Rotational levels of ²⁰⁵Tl¹¹B up to J = 80

For the ³Σ⁻ state of ²⁰⁵Tl¹¹B, with electron spin ignored, let ρ = r/(2.26 Å) > 0 be the scaled bond length and z = 1 − 1/ρ. At rotational quantum number J, in cm⁻¹,

H_J = 0.3159(−d²/dρ² + J(J + 1)/ρ²) + V, V = 140800z² − 149000z³ − 107000z⁴ − 436000z⁵ + 2600000z⁶.

The constant B = 0.3159 belongs to the reduced mass 10.448 u. V was fitted to CCSD(T)/def2-TZVPP energies from 1.98 to 2.84 Å (rms error 3 cm⁻¹ about its unrounded minimum) and made to keep a single well outside that range; the rounded numbers define H_J.

Bound the lowest eigenvalue E(J) for J ≤ 80, and the rotational constant B₀ = 0.3159⟨1/ρ²⟩ of the J = 0 state. All claims are about this model, not about experiment.

Bounds, including the coefficients of linear ones, the range of B₀'s percentage change and any figure marked "at least", are rounded outwards (lower ones down, upper ones up). Gaps and percentages come from the printed numbers.

By Sturm's theorem V ≥ 95300(z − 0.00032)² − 0.04 for all z < 1. The right side is Kratzer's potential, 95300/ρ² − 190539/ρ + 95238.98. Its 1/ρ² term joins the centrifugal one, leaving a Coulomb problem at any J. With g = 95300/0.3159 = 301677.746 and n = ½ + √(g + (J + ½)²),

E(J) ≥ 95300·0.99968²·(1 − g/n²) − 0.04.

At J = 0, n = 549.752215 and E ≥ 173.1; at J = 80, n = 555.619803 and E ≥ 2170.4. The curve 94000z², also under V and with its own g = 297562.520, gives a lower bound β on the next level when n is raised by 1.

Trial functions ρ^p exp(−bρ) have rational moments. For J = 0 take p = 666.8 and b = 665, so that (1333.6 − k)⟨zᵏ⁺¹⟩ = (3.6 − 2k)⟨zᵏ⟩ + k⟨zᵏ⁻¹⟩ and ⟨z⟩ = 0.00270, ⟨z²⟩ = 0.000753654, ⟨z³⟩ = 3.83×10⁻⁶, ⟨z⁴⟩ = 1.69×10⁻⁶, ⟨z⁵⟩ = 5.92×10⁻⁹ and ⟨z⁶⟩ = 6.34×10⁻⁹. The kinetic energy is 0.3159·665²/1332.6 = 104.832 and ⟨V⟩ = 106.114 − 0.570 − 0.181 − 0.003 + 0.016. The sum ε, rounded up below, is an upper bound, and with the variance σ² Temple's lower bound is ε − σ²/(β − ε).

J | Kratzer's bound | p | b | ε | σ² | β | Temple's bound
0 | 173.1 | 666.8 | 665 | 210.21 | 58.6 | 514.9 | 210.01
20 | 305.2 | 665.4 | 663 | 342.15 | 59.3 | 646.3 | 341.94
40 | 686.7 | 664.26 | 660 | 723.97 | 58.8 | 1025.9 | 723.76
60 | 1311.6 | 660.3 | 653 | 1351.50 | 59.7 | 1647.7 | 1351.29
80 | 2170.4 | 654.4 | 643 | 2217.83 | 61.1 | 2501.9 | 2217.61

At J = 80 the gap between the bounds, relative to the rotational energy 2008, is 2.4% with Kratzer's curve (200 ms) and 0.011% with Temple's (70 ms, given β). Mixing in the powers ρ^(p−2) to ρ^(p+2) gives [2217.77860, 2217.77875], or 7.5×10⁻⁶% (5 ms, given β, p and b), and with ρ^(p−4) to ρ^(p+4) the gap is 1.0×10⁻⁷% (6 ms). Those nine functions give 210.162147 ≤ E(0) ≤ 210.162148, 342.096728 ≤ E(20) ≤ 342.096729, 723.913163 ≤ E(40) ≤ 723.913164, 1351.445119 ≤ E(60) ≤ 1351.445120 and 2217.778725 ≤ E(80) ≤ 2217.778727.

H_J is linear in λ = J(J + 1), so E is a minimum of linear functions and concave in λ. It lies above the chord from λ = 0 to 6480, and below the line given by the J = 0 trial function, whose ⟨1/ρ²⟩ is 1330²/(1333.6·1332.6). For all 81 values of J at once,

210.162 + 0.309817λ ≤ E(J) ≤ 210.21 + 0.314433λ.

At J = 40 (λ = 1640) this reads 718.26188 ≤ E ≤ 725.88012. The chord loses 5.7 there, against 37 for Kratzer's curve.

B₀ is the slope at λ = 0, so it lies between the slopes of the chords on either side. The operator is just as well defined for the unphysical λ = ±¼. Thirteen functions give E ≥ 210.083540576 at λ = −¼, E ≤ 210.162147714 at 0 and E ≥ 210.240754762 at ¼, so 0.31442819 ≤ B₀ ≤ 0.31442856. Zero-point motion thus changes the rotational constant of ²⁰⁵Tl¹¹B by −0.4660% to −0.4657%. Dunham's first-order estimate, with ω = 2√(0.3159·140800) and a₁ = −149000/140800 − 2, is B + 3B²(1 + a₁)/ω = 0.3144391, too high by at least 1.0×10⁻⁵.

Concavity also makes the rigid rotor E(0) + B₀λ an upper bound. Its certified excess, beside the usual centrifugal estimate (0.3159²/140800)λ², is:

J | excess | estimate
20 | [0.12525, 0.12542] | 0.125025
40 | [1.91121, 1.91183] | 1.90627
60 | [9.5242, 9.5256] | 9.4942
80 | [29.8780, 29.8805] | 29.761

At J = 80 the estimate is too low by at least 0.11.

Gaps and ratios use the printed bounds unless stated. Intermediate decimals and uncertified values are each rounded from full precision.